Stretching zero-point energy of germanol

Consider the 5 bonds of germanol (SMILES [OH][GeH3]), leaving out all other motion: 1 is Ge–O (1.793 Å, a = 1.71 Å⁻¹); 2 and 3 are Ge–H (1.548 Å, a = 1.46 Å⁻¹); 4 is Ge–H (1.536 Å, a = 1.45 Å⁻¹); 5 is O–H (0.966 Å, a = 2.32 Å⁻¹). With Δrᵢ a bond's extension and aᵢ its Morse parameter, let xᵢ = aᵢΔrᵢ ∈ ℝ, pᵢ = −i∂/∂xᵢ and yᵢ = 1 − exp(−xᵢ). Wilson's kinetic matrix and B3LYP/def2-SVP force constants, rounded and without couplings under 0.4%, give symmetric matrices g and f. In cm⁻¹, H = p·gp + y·fy, with

p·gp = 3.75p₁² + 36.1(p₂² + p₃²) + 35.6p₄² + 95.7p₅² − 0.4(p₁p₂ + p₁p₃) − 0.28p₁p₄ − 3.2p₁p₅ − 0.32p₂p₃ − 0.35(p₂p₄ + p₃p₄),
y·fy = 35100y₁² + 30800(y₂² + y₃²) + 33100y₄² + 38900y₅² + 1500(y₁y₂ + y₁y₃) + 1100y₁y₄ − 780y₁y₅ + 380y₂y₃.

Bound its lowest eigenvalue E. All claims are about this model, not about experiment.

Bounds, including any figure marked "at least", are rounded outwards (lower ones down, upper ones up); within lower bounds, ε and d·η/2 are rounded up, and the bonds' energies down. The percentages below come from the printed numbers.

Uncoupled, each bond would be a Morse oscillator with energy √(gᵢᵢfᵢᵢ) − gᵢᵢ/4, in all 361.864 + 2·1045.432 + 1076.623 + 1905.513 = 5434.864. Since |2gᵢⱼpᵢpⱼ| ≤ ε(gᵢᵢpᵢ² + gⱼⱼpⱼ²) for ε = |gᵢⱼ|/√(gᵢᵢgⱼⱼ), and likewise for f, paying for the cross terms leaves the shares (0.866, 0.972, 0.972, 0.977, 0.915) of the gᵢᵢ and (0.926, 0.97, 0.97, 0.983, 0.989) of the fᵢᵢ. So E ≥ 324.07 + 2·1015.1 + 1055.11 + 1813.54 = 5222.92, and with one quantum in bond 1 the next level is at least 5866.2.

Completing a square with any vector field F(x) gives p·gp ≥ div F − F·g⁻¹F. Take F = N(y − η) for a matrix N with diagonal d, so that div F = Σdᵢ(1 − yᵢ), and put η = f⁻¹d/2. What remains is a quadratic form, and

E ≥ tr N − d·η/2 whenever f − Nᵀg⁻¹N ⪰ 0.

For N = diag(318, 1051, 1051, 1079, 1889.8) that matrix has the pivots 7920, 183, 176, 130, 0.457, and E ≥ 5388.8 − 50.09. The choice N = √(gf) makes the matrix vanish. Its trace is half the sum of the harmonic frequencies 722.2, 2107.1, 2109.3, 2171.9, 3860.1, which before their rounding is at least 5485.2571. It has d = (361.69, 1054.38, 1054.38, 1085.49, 1929.31) and η = (0.00445, 0.0169, 0.0169, 0.0163, 0.0248), whose unrounded values give d·η/2 ≤ 51.4522.

From above, take the product of exp(−bᵢ(1 − mᵢ)xᵢ + bᵢyᵢ), with b = (96.75, 29.21, 29.21, 30.49, 20.16) and means ⟨y⟩ = m = (0.00447, 0.0169, 0.0169, 0.0163, 0.0248). Its energy is 2691.86 (kinetic) + 2692.01 (variances) + 51.34 (m·fm). Ritz's method multiplies it by polynomials in y. Each distance below is to the best opposite bound, 5433.808803 or 5433.808835, relative to the anharmonic correction 51.4522.

method | bound | distance | time
N diagonal | ≥ 5338.71 | 185% | 30 ms
N on bonds that meet (19 entries) | ≥ 5433.65 | 0.31% | 30 ms
N full (25 entries) | ≥ 5433.8049 | 0.0076% | 10 ms
degree 0 (1 function) | ≤ 5435.3 | 2.9% | 30 ms
degree 2 (21 functions) | ≤ 5433.833 | 0.047% | 40 ms
degree 4 (126 functions) | ≤ 5433.80893 | 0.00025% | 50 ms
degree 6 (462 functions) | ≤ 5433.808835 | 6.2×10⁻⁵% | 60 ms

Temple's inequality, with the variance 0.01303 at degree 6 and the next level's bound 5866.2, gives E ≥ 5433.808803. That beats the full N. So 5433.808803 ≤ E ≤ 5433.808835 for germanol, and the uncoupled value is too high by at least 1.0.

Forcing some entries of N to zero, and maximizing its trace again, shows what the 5 kinds of pair with the largest |NᵢⱼNⱼᵢ| are worth; the loss is the fall in the lower bound. Couplings are relative to the geometric mean of the diagonal, and the correlation of the y's is the Ritz state's.

pairs | bonds | in g | in f | correlation | loss
(1,5) | Ge–O, O–H | −0.084 | −0.011 | −0.027 | 79
(1,2) (1,3) | Ge–O, Ge–H | −0.017 | 0.023 | −0.017 | 4.5
(1,4) | Ge–O, Ge–H | −0.012 | 0.016 | −0.012 | 2.0
(2,4) (3,4) | Ge–H, Ge–H | −0.005 | 0 | −0.002 | 7.3
(2,3) | Ge–H, Ge–H | −0.004 | 0.006 | −0.005 | 1.4

For other masses, recalculate the full N, and the Ritz value at degree 6 with b and m adapted to the new g. A deuteron on bond 2 makes g₂₂ = 18.29 and 5134.2270 ≤ E ≤ 5134.2310. A deuteron on bond 4 makes g₄₄ = 18.03 and 5125.1389 ≤ E ≤ 5125.1429. A deuteron on bond 5 makes g₅₅ = 50.72 and 4919.5039 ≤ E ≤ 4919.5097. In this model deuterium therefore prefers bond 5 (O–H), by at least 200 cm⁻¹.

Gaps and ratios use the printed bounds unless stated. Intermediate decimals and uncertified values are each rounded from full precision. The final lower bound is from Temple's inequality.